Magnetization steps of spins 3/2 on an open chain of 6

All 6 sites have spin s = 3/2. H = Σ J Sᵢ·Sⱼ over 5 bonds:
J = 1 on 1–2, 2–3, 3–4, 4–5, 5–6
Bound the lowest energy E(S) of each total spin. With M the total Sᶻ, which M are provably the ground state's in H − hM?

Bounds on E(S) are rounded outwards (lower ones down, upper ones up), and the largest ε is rounded up. Gaps, steps and percentages come from the printed numbers.

The polarized state has E(9) = 5×2.25 = 11.25. A magnon Σ uᵢS⁻ᵢ lowers this by ε if εuᵢ = Σⱼ J sⱼ(uᵢ − uⱼ). Here Σⱼ J sⱼ is 1.5 on {1,6} and 3 on {2,3,4,5}, which leads to ε(ε − 3/2)(ε − 3)(ε − 9/2)(ε² − 6ε + 9/4) = 0. The largest ε is the top root of ε² − 6ε + 9/4, just under 5.5981. With each spin split into 2s spins 1/2, magnons are bosons whose hard cores and SᶻSᶻ repulsion (J > 0) only raise the energy, so E(9 − k) ≥ 11.25 − 5.5981k, and ε is the saturation field.

For S = 2, split H − (1/3)M into solvable pieces, whose minima add up to a lower bound. S(A) sums the spins on the sites A, and a ⊗ b → c gives the sizes of two spins and of their sum. M′ is a piece's own M:
  (1/3) S₁·S₂ − (1/3)M′ is least at 3/2 ⊗ 3/2 → 0: (1/3)×(−15/4) − (1/3)×0 = −5/4; likewise S₅·S₆
  (1/3) S₃·S₄ − (1/3)M′ is least at 3/2 ⊗ 3/2 → 0: (1/3)×(−15/4) − (1/3)×0 = −5/4
  (2/3) S₂·S(1,3) is least at 3/2 ⊗ 3 → 3/2: (2/3)×(−6) = −4; likewise S₅·S(4,6)
  (1/3) S₃·S(2,4) is least at 3/2 ⊗ 3 → 3/2: (1/3)×(−6) = −2; likewise S₄·S(3,5)
Bonds in several pieces get their full J: 2/3 + 1/3 = 1 on 1–2, 2–3; 3×1/3 = 1 on 3–4 (and bonds equivalent by symmetry). The pieces' fields total 1/3 on every site. The sum is −2×5/4 − 5/4 − 2×4 − 2×2 = −63/4, so at M = S, E(S) ≥ −63/4 + (1/3)S.

A moment bound minimizes ⟨H⟩ requiring only ⟨O†O⟩ ≥ 0 for spin polynomials O of a given degree (at degree 3, scalars and vectors on connected sites), and that S² acts as S(S+1) in the moments used. From degree 2 it also uses two facts about a sector's lowest state: ⟨[H, Sᵢ·Sⱼ×Sₖ]⟩ = 0, and ⟨[O, [H, O]]⟩ ≥ 0 for O = Σ c Sᵢ·Sⱼ. At S = 2 the sizes are 9 (<0.1 s), 75 (<0.1 s) and 153 (<0.1 s) moments. Certified bounds on E(S), with the pieces retuned for each S:
S | multiplets | magnons ≥ | pieces ≥ | degree 1 ≥ | degree 2 ≥ | degree 3 ≥ | trial ≤
8 | 5 | 5.651 | 5.250 | −0.052 | 5.554 | 5.651 | 5.652
7 | 15 | 0.053 | −0.750 | −4.596 | 0.642 | 0.778 | 0.799
6 | 35 | −5.545 | −5.250 | −8.489 | −3.563 | −3.412 | −3.371
5 | 64 | −11.143 | −9.750 | −11.743 | −7.110 | −6.959 | −6.908
4 | 96 | −16.741 | −12.375 | −14.354 | −10.023 | −9.881 | −9.820
3 | 120 | −22.339 | −14.750 | −16.312 | −12.279 | −12.158 | −12.109
2 | 120 | −27.937 | −15.084 | −17.633 | −13.772 | −13.691 | −13.666
1 | 90 | −33.535 | −15.417 | −18.404 | −14.518 | −14.475 | −14.462
0 | 34 | −39.133 | −15.750 | −18.751 | −14.780 | −14.760 | −14.757

Relative to the spectrum's width, about 11.25 + 14.757 = 26.007, the worst gaps to the trial energies are 94% for magnons (at S = 0), 11% for pieces (at S = 5), 22% for degree 1 (at S = 8), 0.78% for degree 2 (at S = 4) and 0.23% for degree 3 (at S = 4).

M = S is lowest wherever its trial energy − hS is below the lower bound − hS′ of every other spin S′. That proves these steps below saturation:
  M = 0 between h = 0 and −14.475 + 14.757 = 0.282
  M = 1 between h = −14.462 + 14.76 = 0.298 and −13.691 + 14.462 = 0.771
  M = 2 between h = −13.666 + 14.475 = 0.809 and −12.158 + 13.666 = 1.508
  M = 3 between h = −12.109 + 13.691 = 1.582 and −9.881 + 12.109 = 2.228
  M = 4 between h = −9.82 + 12.158 = 2.338 and −6.959 + 9.82 = 2.861
  M = 5 between h = −6.908 + 9.881 = 2.973 and −3.412 + 6.908 = 3.496
  M = 6 between h = −3.371 + 6.959 = 3.588 and 0.778 + 3.371 = 4.149
  M = 7 between h = 0.799 + 3.412 = 4.211 and 5.651 − 0.799 = 4.852
  M = 8 between h = 5.652 − 0.778 = 4.874 and 11.25 − 5.652 = 5.598
The widest of these, at 8/9 of the full M, spans 13% of the saturation field. The graph is bipartite, so Lieb–Mattis gives S = 0 at h = 0 without any numerics.